Five strictly correlated dipoles in a row of two Gaussian dots

On a continuous line, the density ρ is a sum of normalized peaks, with weights 2.9 for exp(−x²) and 2.1 for exp(−(x − 4)²). Pairs at distance d repel with w = 1/d³. V is the least mean repulsion of any plan, a joint distribution of the five positions with density ρ.

Bounds on the repulsion are rounded outwards (lower ones down, upper ones up), but the terms of a sum to the nearest. Gaps come from the printed numbers.

Let N(x) be the mean number to the left of x. For falling, convex w, Seidl's plan is optimal (Colombo, De Pascale and Di Marino): draw t uniformly from (0, 1), and put the dipoles where N(x) = t, t + 1, t + 2, t + 3 and t + 4. It keeps the count in every interval as steady as whole numbers allow. Here the dipoles' territories meet at x = −0.28, 0.35, 2.82 and 4.04.

To bound its energy, cut t into K equal slices. Since w is convex, a pair's mean repulsion in a slice is at least w at its mean distance (Jensen), and at most the chord of w there, drawn across all distances that the positions' ranges allow (w at the least, if they are unbounded). For K = 5, with the chords from unrounded positions:
t | ranges of the positions | mean positions | repulsion ≥ | ≤
0 to 0.2 | −∞ to −1.05, −0.28 to −0.15, 0.35 to 0.50, 2.82 to 3.25, 4.04 to 4.21 | −1.3610, −0.2176, 0.4216, 3.0612, 4.1276 | 0.669 + 0.177 + 0.012 + 0.006 + 3.829 + 0.028 + 0.012 + 0.054 + 0.020 + 0.825 ≥ 5.63 | 8.99
0.2 to 0.4 | −1.05 to −0.77, −0.15 to −0.03, 0.50 to 0.67, 3.25 to 3.50, 4.21 to 4.40 | −0.8981, −0.0921, 0.5793, 3.3772, 4.3054 | 1.910 + 0.310 + 0.013 + 0.007 + 3.304 + 0.024 + 0.012 + 0.046 + 0.019 + 1.250 ≥ 6.89 | 9.27
0.4 to 0.6 | −0.77 to −0.58, −0.03 to 0.09, 0.67 to 0.89, 3.50 to 3.70, 4.40 to 4.62 | −0.6700, 0.0306, 0.7737, 3.5985, 4.5058 | 2.908 + 0.332 + 0.013 + 0.007 + 2.437 + 0.022 + 0.011 + 0.044 + 0.019 + 1.339 ≥ 7.13 | 9.53
0.6 to 0.8 | −0.58 to −0.42, 0.09 to 0.22, 0.89 to 1.29, 3.70 to 3.87, 4.62 to 4.93 | −0.497, 0.154, 1.062, 3.785, 4.761 | 3.6246 + 0.2639 + 0.0127 + 0.0069 + 1.3358 + 0.0209 + 0.0102 + 0.0495 + 0.0198 + 1.0756 ≥ 6.41 | 8.77
0.8 to 1 | −0.42 to −0.28, 0.22 to 0.35, 1.29 to 2.82, 3.87 to 4.04, 4.93 to ∞ | −0.3505, 0.2828, 2.0462, 3.9577, 5.2572 | 3.937 + 0.073 + 0.013 + 0.006 + 0.182 + 0.020 + 0.008 + 0.143 + 0.030 + 0.456 ≥ 4.86 | 7.99

Averaging over the slices, with the last upper bound standing for V in gap/V:
K | V ≥ | V ≤ | gap/V | time
1 | 4.46 | no bound | – | 0.01 s
2 | 5.65 | 39.93 | 543% | 0.02 s
5 | 6.184 | 8.910 | 43% | 0.02 s
20 | 6.304 | 6.465 | 2.5% | 0.1 s
100 | 6.3130 | 6.3203 | 0.12% | 0.5 s
500 | 6.31347 | 6.31386 | 0.0062% | 3 s

The dual certificate is the Kantorovich potential u, whose slope at x is the leftward force from the other dipoles when one is at x. With u(−∞) = 0, uncertified and from unrounded positions:
x | ρ | N(x) | the others | u′ | u
−1.5 | 0.17 | 0.049 | −0.3, 0.4, 3.0, 4.1 | 1.48 | 0.71
−1 | 0.60 | 0.228 | −0.1, 0.5, 3.3, 4.2 | 5.97 | 2.31
−0.5 | 1.3 | 0.695 | 0.2, 1.0, 3.8, 4.7 | 17.24 | 8.00
0 | 1.6 | 1.450 | −0.7, 0.7, 3.5, 4.5 | 0.03 | 15.01
0.5 | 1.3 | 2.205 | −1.0, −0.2, 3.3, 4.2 | −17.16 | 8.05
1 | 0.60 | 2.672 | −0.5, 0.1, 3.8, 4.7 | −5.89 | 2.40
1.5 | 0.17 | 2.851 | −0.4, 0.3, 3.9, 5.0 | −1.36 | 0.84
2 | 0.052 | 2.898 | −0.4, 0.3, 4.0, 5.2 | −0.21 | 0.50
2.5 | 0.13 | 2.935 | −0.3, 0.3, 4.0, 5.3 | 0.48 | 0.56
3 | 0.44 | 3.065 | −1.4, −0.2, 0.4, 4.1 | 1.97 | 1.11
3.5 | 0.92 | 3.403 | −0.8, 0.0, 0.7, 4.4 | 4.42 | 2.76
4 | 1.2 | 3.950 | −0.3, 0.3, 2.6, 5.4 | −0.03 | 4.37
4.5 | 0.92 | 4.497 | −0.7, 0.0, 0.8, 3.6 | −4.53 | 2.71
5 | 0.44 | 4.835 | −0.4, 0.2, 1.4, 3.9 | −2.10 | 1.00
5.5 | 0.12 | 4.964 | −0.3, 0.3, 2.7, 4.0 | −0.67 | 0.38

Moving the peaks, with their shapes fixed (K = 200):
centres | V ≥ | V ≤
0, 2 | 9.4358 | 9.4381
0, 3 | 6.6413 | 6.6434
0, 6 | 6.2119 | 6.2143
0, 8 | 6.1926 | 6.1951